Bounds on the addition energy of a six-site cluster with seven bonds in the Hubbard model

The six sites have one orbital each, and the seven bonds are 1–2–3–4–5, 1–5, 1–6 and 4–6. The Hamiltonian is H = −t Σ hᵢⱼ + U Σ nᵢ↑nᵢ↓, where hᵢⱼ = Σσ (c†ᵢσ cⱼσ + h.c.) hops along a bond. Here t = −1 and U = 6, so energies are in units of |t|.

E(N) is the lowest energy of this finite lattice model with N electrons and any spin. We bound Δ = E(8) + E(6) − 2E(7).

Bounds are rounded outwards (lower ones down, upper ones up, after a tiny safety margin that can shift even round values). Differences and percentages come from the printed numbers.

The one-electron levels are −2.164, −1.618, 0, 0.618, 0.773 and 2.391, so seven free electrons leave an open shell, with one in the orbital at 0.618. Site by site, the frontier orbital is (0.60, 0.37, −0.37, −0.60, 0, 0) at 0.618.

energy | N = 6 | N = 7 | N = 8 | second difference
free electrons | −7.564 | −6.946 | −6.328 | 0.000
least interaction energy | 0 | 6 | 12 | 0
best determinant found (upper bounds) | −1.925 | 2.937 | 8.009 | 0.210
numerical eigenvector (upper bounds) | −2.606 | 2.253 | 7.402 | 0.290

The numerical eigenvectors have spins 0, 3/2 and 1. To prove Δ > 0, lower bounds on E(6) and E(8) must add up to more than 2×(2.253) = 4.506. For each N we minimize ⟨H⟩ over moments for which ⟨A†B⟩ is a positive semidefinite matrix and ⟨A†(Σnᵢ − N)⟩ = 0, averaging over the four permutations of the sites that preserve H, and verify the dual solution in interval arithmetic. For N = 7 every multiplet has a member with total Sᶻ = ½, so that is fixed too. At odd N, operators that lead to an impossible sector are set to annihilate the state. Rung 0 draws A and B from 1, cᵢσ, nᵢ, nᵢ↑nᵢ↓, cᵢ↑cᵢ↓ and the spins Sᵢ, and each later rung adds a family, all together with adjoints, spin-rotated images and i ↔ j.

rung | added | most moments | seconds | E(6) ≥ | E(7) ≥ | E(8) ≥ | Δ ≥ | Δ ≤
0 | – | 91 | 0.1 | −7.001 | −0.904 | 5.671 | −5.836 | 6.604
1 | nᵢ↓cᵢ↑ on the 6 sites | 127 | 0.1 | −3.468 | 0.987 | 6.484 | −1.490 | 2.822
2 | Sᶻᵢcⱼ↑ + S⁻ᵢcⱼ↓ on the 7 bonds | 255 | 0.2 | −2.906 | 1.671 | 7.084 | −0.328 | 1.454
3 | Sᶻᵢcₖ↑ + S⁻ᵢcₖ↓ on the 8 pairs i, k two bonds apart | 475 | 0.4 | −2.689 | 1.855 | 7.240 | 0.045 | 1.086
4 | Sᶻᵢ(nⱼ↓ − ½)cⱼ↑ + S⁻ᵢ(nⱼ↑ − ½)cⱼ↓ on the 7 bonds | 696 | 0.8 | −2.665 | 1.942 | 7.294 | 0.123 | 0.912
5 | c†ᵢσ cⱼσ′ and cᵢσ cⱼσ′ on the 7 bonds | 814 | 1.1 | −2.661 | 1.975 | 7.312 | 0.145 | 0.846
6 | Sᵢ×Sⱼ on the 7 bonds | 844 | 1.4 | −2.660 | 1.975 | 7.312 | 0.146 | 0.846
7 | nᵢcⱼ↑ on the 7 bonds | 1105 | 3.9 | −2.657 | 2.017 | 7.335 | 0.172 | 0.762

Rung 3 is the first to prove Δ > 0. By the last, seven electrons are favoured over both 6 and 8 for every chemical potential between 2.253 + 2.657 = 4.910 and 7.335 − 2.253 = 5.082. The last brackets on the three energies are 0.051, 0.236 and 0.067 wide, which makes that on Δ 0.590 wide, or 203% of the trial states' |Δ|.

Rung 7 gives these bounds when it is told less about the sector.

rung 7 with | E(6) ≥ | E(7) ≥ | E(8) ≥ | Δ ≥ | Δ ≤
no condition on Sᶻ | −2.657 | 2.008 | 7.335 | 0.172 | 0.780
only ⟨Σnᵢ⟩ = N | −2.658 | 2.004 | 7.333 | 0.169 | 0.788

These are some of the last rung's uncertified moments, with the symmetry-averaged trial states' in brackets.

moment | N = 6 | N = 7 | N = 8
⟨n₁⟩ | 1.006 (1.008) | 1.196 (1.209) | 1.320 (1.312)
⟨n₂⟩ | 0.998 (0.996) | 1.140 (1.178) | 1.270 (1.284)
⟨n₅⟩ | 0.997 (0.996) | 1.163 (1.113) | 1.410 (1.404)
Σ⟨nᵢ↑nᵢ↓⟩ | 0.336 (0.326) | 1.196 (1.194) | 2.108 (2.109)

Around other electron numbers, rung 7 gives:

N | E(N) ≥ | E(N) ≤ | Δ ≥ | trial Δ | Δ ≤
3 | −5.012 | −5.005 | – | – | –
4 | −5.242 | −5.223 | 1.056 | 1.111 | 1.149
5 | −4.378 | −4.330 | 0.761 | 0.831 | 0.927
6 | −2.657 | −2.606 | 2.851 | 3.135 | 3.237
7 | 2.017 | 2.253 | 0.172 | 0.290 | 0.762
8 | 7.335 | 7.402 | 0.522 | 0.772 | 0.906
9 | 13.309 | 13.323 | 0.404 | 0.472 | 0.500
10 | 19.715 | 19.716 | – | – | –